Two-electron density-matrix bounds for phosphorus trifluoride (PF₃), (6e, 6o)

The model geometry is C3v, with these bond lengths in Å: each P–F 1.60. Angle: F1–P–F2 97°. H is the Coulomb Hamiltonian of 6 electrons in the 6 natural orbitals of a ¹A′ CASSCF/cc-pVDZ solution, with 18 inner orbitals (12 a′, 6 a″) kept full. This finite model is defined by its integrals in double precision, and its lower bounds say nothing about the continuum.

Orbitals (Cs labels; main atomic weights; outer means beyond the valence shells):
1 (a′): σ(P–F); F 2p 66%, P 3p 26%
2 (a′): σ(P–F1); F1 2p 52%, F2/F3 2p 27%
3 (a″): σ(P–F2, P–F3); F2/F3 2p 78%, P 3p 14%
4 (a′): σ*(P–F); P 3p 37%, F 2p 22%, P 3s 19%, non-valence 15%
5 (a′), 6 (a″): partly outer

The determinant Φ with occupations |222000⟩ lies at −639.1388 hartree. E is H's lowest singlet eigenvalue, in millihartree (mEh) from there, and −E will be called the correlation energy. How closely does each positivity condition bound E, and what does it forbid?

Energy bounds are rounded outwards (lower ones down, upper ones up). The gaps and percentages that follow come from the printed numbers, and are rounded down where marked ≥.

⟨H⟩ is linear in the one- and two-electron density matrices (the moments), so its minimum under conditions that every state obeys is a lower bound, here certified in interval arithmetic. The minimizing moments are called the optimum. With annihilators a, occupations n = a†a and their total N, ⟨B†B⟩ ≥ 0 for any linear combination B of monomials aa (D), a†a† (Q) or a†a (G). For aaa (T1) or a†aa (T2), the three-electron terms cancel in ⟨B†B + BB†⟩ ≥ 0. The moments are spin-invariant, and obey the sum rules ⟨X(N − 6)⟩ = ⟨XS_z⟩ = 0 for X = 1 or a†a. So the 6 electrons form 6 singlet and 9 triplet pairs, as do the 6 holes. The 204 distinct moments fill blocks of these sizes.
operators | A′ | A″
D, Q, spin 0 | 13 | 8
D, Q, spin 1 | 7 | 8
G, spin 0 | 20 | 16
G, spin 1 | 20 | 16
T1, spin 1/2 | 36 | 34
T1, spin 3/2 | 8 | 12
T2, spin 1/2 | 112 | 104
T2, spin 3/2 | 44 | 46

H couples Φ by V = 144 mEh to a function with occupations |112110⟩ that lies Δ = 2767 above it, so those two alone reach about Δ/2 − √(V² + Δ²/4) = −7.5. Full CI (95 ¹A′ functions) gives a state Ψ with the leading weights |222000⟩ 0.975, |112110⟩ 0.0039, |121101⟩ 0.0039, |211101⟩ 0.0020, |202020⟩ 0.0018, |220002⟩ 0.0018 and occupations 1.984, 1.983, 1.983, 0.022, 0.014, 0.014. Ψ proves E ≤ −59.1999 and is numerically exact, so a lower bound's gap to that is its own slack. Among cheaper upper bounds, CISD (31 functions) gives −58.24, CISDT (64 functions) gives −58.28 and CISDTQ (89 functions) gives −59.1959.

In the ladder, Pauli caps each spin orbital at one electron. An eigenvalue is the least value of a condition's mean square over B with coefficients of norm 1, and the last column has those below −10⁻⁵ of the next two conditions, at each optimum.
conditions | E ≥ | gap | gap over −E | seconds | eigenvalues
D | −1913 | 1853.8001 | 3131% | 0.03 | Q −1.5, G −2.4
D+Pauli | −1887 | 1827.8001 | 3088% | 0.03 | Q −1.0, G −1.5
DQ | −92.3 | 33.1001 | 56% | 0.04 | G −0.16, T1 −0.028
DG | −59.534 | 0.3341 | 0.56% | 0.08 | Q −0.015, T1 −0.010
DQG | −59.458 | 0.2581 | 0.44% | 0.09 | T1 −0.00033, T2 −0.00061
DQG+T1 | −59.2316 | 0.0317 | 0.054% | 0.1 | T2 −0.00003
DQG+T2 | −59.2003 | 0.0004 | 0.00068% | 0.5 | –
DQG+T1+T2 | −59.2002 | 0.0003 | 0.00051% | 0.6 | –

D alone lets orbital 3 [σ(P–F2, P–F3)] hold 2.43 electrons, and Pauli closes 1.4% of the D gap.

The D+Pauli optimum violates Q, for example on orbitals 1 [σ(P–F)], 2 [σ(P–F1)] and 3 [σ(P–F2, P–F3)]. Take B₁ = a†₃↑a†₃↓ and B₂ = a†₁↑a†₂↓.
rounded mean of | Ψ | D+Pauli
B₁†B₁ = (1−n₃↑)(1−n₃↓) = 1 − n₃↑ − n₃↓ + n₃↑n₃↓ | 0.005 | −0.027
B₂†B₂ = (1−n₁↑)(1−n₂↓) = 1 − n₁↑ − n₂↓ + n₁↑n₂↓ | 0.003 | −0.133
B₁†B₂ = a₃↓a₃↑a†₁↑a†₂↓ = a†₁↑a†₂↓a₃↓a₃↑ | 0.002 | −0.457
The last column's −0.133 for B₂ is already impossible, and the cross term makes it worse. For B = B₁ + B₂, ⟨B†B⟩ = −0.027 − 0.133 − 2×0.457 = −1.074, against 0.012 in Ψ. In all, Q closes 98% of the D+Pauli gap. Imposing this 2×2 block alone gives E ≥ −1713, or 9.7% of the gain from Q. All of Q on these 3 orbitals gives E ≥ −472, or 79% of that gain.

The DQ optimum violates G, for example on orbitals 4 [σ*(P–F)] and 6 [partly outer]. Take B₁ = a†₄↑a₆↓ and B₂ = a†₆↑a₄↓.
rounded mean of | Ψ | DQ
B₁†B₁ = (1−n₄↑)n₆↓ = n₆↓ − n₄↑n₆↓ | 0.004 | −0.001
B₂†B₂ = n₄↓(1−n₆↑) = n₄↓ − n₄↓n₆↑ | 0.008 | −0.001
B₁†B₂ = a†₆↓a₄↑a†₆↑a₄↓ = −a†₆↑a†₆↓a₄↓a₄↑ | −0.003 | −0.007
The last column's −0.001 for B₁ is already impossible, and the cross term makes it worse. For B = B₁ + B₂, ⟨B†B⟩ = −0.001 − 0.001 − 2×0.007 = −0.016, against 0.006 in Ψ. In all, G closes 99.2% of the DQ gap. Imposing this 2×2 block alone gives E ≥ −89.0, or 10% of the gain from G. All of G on these 2 orbitals gives E ≥ −87.6, or 14% of that gain.

The DG optimum violates Q, for example on orbitals 2 [σ(P–F1)] and 3 [σ(P–F2, P–F3)]. Take B₁ = a†₃↑a†₃↓ and B₂ = a†₂↑a†₂↓.
rounded mean of | Ψ | DG
B₁†B₁ = (1−n₃↑)(1−n₃↓) = 1 − n₃↑ − n₃↓ + n₃↑n₃↓ | 0.0047 | 0.0014
B₂†B₂ = (1−n₂↑)(1−n₂↓) = 1 − n₂↑ − n₂↓ + n₂↑n₂↓ | 0.0047 | 0.0014
B₁†B₂ = a₃↓a₃↑a†₂↑a†₂↓ = a†₂↑a†₂↓a₃↓a₃↑ | 0.0018 | −0.0041
In the last column the cross term's size exceeds the Cauchy–Schwarz limit √(0.0014×0.0014) = 0.0014. For B = B₁ + B₂, ⟨B†B⟩ = 0.0014 + 0.0014 − 2×0.0041 = −0.0054, against 0.0130 in Ψ. In all, Q closes 23% of the DG gap. Imposing this 2×2 block alone gains next to nothing. All of Q on these 2 orbitals gains next to nothing.

The DQG optimum violates T1, for example on orbitals 2 [σ(P–F1)], 3 [σ(P–F2, P–F3)], 4 [σ*(P–F)] and 5, 6 [partly outer]. Take B₁ = a₆↑a₅↑a₃↓ and B₂ = a₅↑a₄↑a₂↓ (braces are anticommutators).
rounded mean of | Ψ | DQG
{B₁†, B₁} = n₃↓n₅↑n₆↑ + (1−n₃↓)(1−n₅↑)(1−n₆↑) = 1 − n₃↓ − n₅↑ − n₆↑ + n₃↓n₅↑ + n₃↓n₆↑ + n₅↑n₆↑ | 0.00369 | 0.00345
{B₂†, B₂} = n₂↓n₄↑n₅↑ + (1−n₂↓)(1−n₄↑)(1−n₅↑) | 0.00120 | 0.00096
{B₁†, B₂} = −[n₅↑ + (1−n₅↑)]a†₃↓a†₆↑a₄↑a₂↓ = −a†₃↓a†₆↑a₄↑a₂↓ | 0.00209 | 0.00193
In the last column the cross term's size exceeds the Cauchy–Schwarz limit √(0.00345×0.00096) = 0.00182. For B = B₁ − 2B₂, ⟨B†B + BB†⟩ = 0.00345 + 4×0.00096 − 4×0.00193 = −0.00043, against 0.00013 in Ψ. In all, T1 closes 88% of the DQG gap. Imposing this 2×2 block alone gives E ≥ −59.455, or 1.3% of the gain from T1. All of T1 on these 5 orbitals gives E ≥ −59.435, or 10% of that gain.

The DQG optimum violates T2, for example on orbitals 1 [σ(P–F)], 2 [σ(P–F1)] and 3 [σ(P–F2, P–F3)]. Take B₁ = a†₃↓a₃↑a₂↑ and B₂ = a†₂↓a₂↑a₁↑.
rounded mean of | Ψ | DQG
{B₁†, B₁} = n₂↑n₃↑(1−n₃↓) + (1−n₂↑)(1−n₃↑)n₃↓ = n₃↓ + n₂↑n₃↑ − n₂↑n₃↓ − n₃↑n₃↓ | 0.002541 | 0.002298
{B₂†, B₂} = n₁↑n₂↑(1−n₂↓) + (1−n₁↑)(1−n₂↑)n₂↓ | 0.001458 | 0.001301
{B₁†, B₂} = −[n₂↑ + (1−n₂↑)]a†₂↓a†₃↑a₃↓a₁↑ = −a†₂↓a†₃↑a₃↓a₁↑ | 0.001912 | 0.001782
In the last column the cross term's size exceeds the Cauchy–Schwarz limit √(0.002298×0.001301) = 0.001729. For B = 2B₁ − 3B₂, ⟨B†B + BB†⟩ = 4×0.002298 + 9×0.001301 − 12×0.001782 = −0.000483, against 0.000342 in Ψ. In all, T2 closes 99.8% of the DQG gap. Imposing this 2×2 block alone gives E ≥ −59.456, or 0.8% of the gain from T2. All of T2 on these 3 orbitals gives E ≥ −59.451, or 2.7% of that gain.

T2 closes 99.1% of the DQG+T1 gap. Its eigenvalue −0.00003 at that optimum belongs to B = 0.31 n₅↑a₄↑ + 0.31 n₆↑a₄↑ − 0.27 n₄↓a₄↑ + 0.24 a†₄↓a₅↓a₅↑ + 0.24 a†₄↓a₆↓a₆↑ + …

The optima's moments, here and above, are uncertified. In this selection, n with no arrow counts both spins, and S is an orbital's spin.
rounded mean of | Ψ | DQG+T1+T2 | DQG+T1 | DQG | DQ
n₁ | 1.984 | 1.984 | 1.984 | 1.984 | 1.981
n₂, n₃ | 1.983 | 1.983 | 1.983 | 1.983 | 1.981
n₄ | 0.022 | 0.022 | 0.022 | 0.022 | 0.019
n₅, n₆ | 0.014 | 0.014 | 0.014 | 0.014 | 0.019
a†₅↑a†₅↓a₂↓a₂↑ | −0.043 | −0.043 | −0.043 | −0.048 | −0.076
a†₄↑a†₄↓a₂↓a₂↑ | −0.040 | −0.040 | −0.040 | −0.040 | −0.043
a†₄↑a†₄↓a₁↓a₁↑ | −0.040 | −0.040 | −0.041 | −0.045 | −0.056
S₄·S₅ | −0.005 | −0.005 | −0.004 | −0.004 | −0.002

So −59.2002 ≤ E ≤ −59.1999. CISD provably holds at least 58.24/59.458 ≥ 97.9% of the correlation energy by DQG, and 58.24/59.2002 ≥ 98.3% by DQG+T1+T2.